Frustrating spins 7/2 on a butterfly

All 4 sites have spin s = 7/2. H = Σ J Sᵢ·Sⱼ over 5 bonds:
J = 2 on 1–2
J = 1 on 2–3, 2–4
J = x on 1–3, 1–4
As x rises from 0, bound the first point x* at which the ground state's total spin changes.

Bounds are rounded outwards (lower ones down, upper ones up), and the intercepts and slopes of the states' lines are rounded up. Percentages come from the printed bounds.

Write H = A + xB. For x ≤ 0, Lieb–Mattis applies to the sublattices {1,3,4} and {2}, of spins 3×7/2 = 21/2 and 7/2, so S = 7. Let E be the lowest energy with S = 7, and F that of the other 14 sectors. Certified diagonalization (<0.1 s) gives, at x = 0:
S | multiplets | energy ≥ | slope ⟨B⟩ ≤
3 | 38 | −40.707 | 10.272
4 | 42 | −43.999 | 13.742
5 | 43 | −47.331 | 17.222
6 | 41 | −50.692 | 20.710
7 | 36 | −54.074 | 24.203
8 | 28 | −43.794 | 23.914
9 | 21 | −32.122 | 23.663
10 | 15 | −19.011 | 23.492
The 7 sectors left out have energy ≥ −37.478.

Split B into solvable pieces, with S(…) summing spins:
  S₁·S(3,4) ≥ −(7/2)×(7 + 1) = −28
So B ≥ −28. By Weyl, F ≥ −50.692 − 28x while E's state at x = 0 gives E ≤ −54.073 + 24.203x, so x* ≥ 3.381/52.203 ≥ 0.0647.

E and F are concave, so they lie above their chords and below their states' lines ⟨A⟩ + x⟨B⟩. The spin holds while one of E's lines is under F's chords, and has changed once one of F's lines is under E's chords. A coarse scan first finds the spin changed at x = 1, so start there.
x = 1: E ≥ −31.501 with line −31.499 + 0.001x, and F ≥ −43.501 (S = 3) with line −27.499 − 15.999x.
  −54.073 + 24.203x minus F's chord is −3.381 at 0 and 13.631 at 1, so x* ≥ 1×3.381/17.012 ≥ 0.19.
  −27.499 − 15.999x minus E's chord is 26.575 at 0 and −11.997 at 1, so x* ≤ 1×26.575/38.572 ≤ 0.69.
x = 0.5: E ≥ −42.064 with line −53.923 + 23.719x, and F ≥ −41.97 (S = 6) with line −48.214 + 12.491x.
  [0, 0.5] is safe: at worst, at 0.5, −42.063 < −41.970.
  −53.923 + 23.719x minus F's chord is −0.0935 at 0.5 and 13.297 at 1, so x* ≥ 0.5 + 0.5×0.0935/13.3905 ≥ 0.5034.
  −48.214 + 12.491x minus E's chord is 0.0955 at 0.5 and −4.222 at 1, so x* ≤ 0.5 + 0.5×0.0955/4.3175 ≤ 0.5111.
x = 0.515: E ≥ −41.7084 with line −53.9075 + 23.6879x, and F ≥ −41.7826 (S = 6) with line −48.1847 + 12.4314x.
  −53.9075 + 23.6879x minus F's chord is −0.09355 at 0.5 and 0.0743685 at 0.515, so x* ≥ 0.5 + 0.015×0.09355/0.1679185 ≥ 0.5083.
  −48.1847 + 12.4314x minus E's chord is 0.095 at 0.5 and −0.074129 at 0.515, so x* ≤ 0.5 + 0.015×0.095/0.169129 ≤ 0.5085.

So 0.5083 ≤ x* ≤ 0.5085. The width is 0.039% of the lower end, and Weyl's bound reached 13% of that end. Classical spins start to cant near 0.500. Further diagonalization finds a ground state with S = 6 at x = 0.51; S = 3 or 4 (tied to rounding) at x = 1; S = 3 at x = 1.5, 2 and 3; S = 2 at x = 5; S = 0 at x = 10.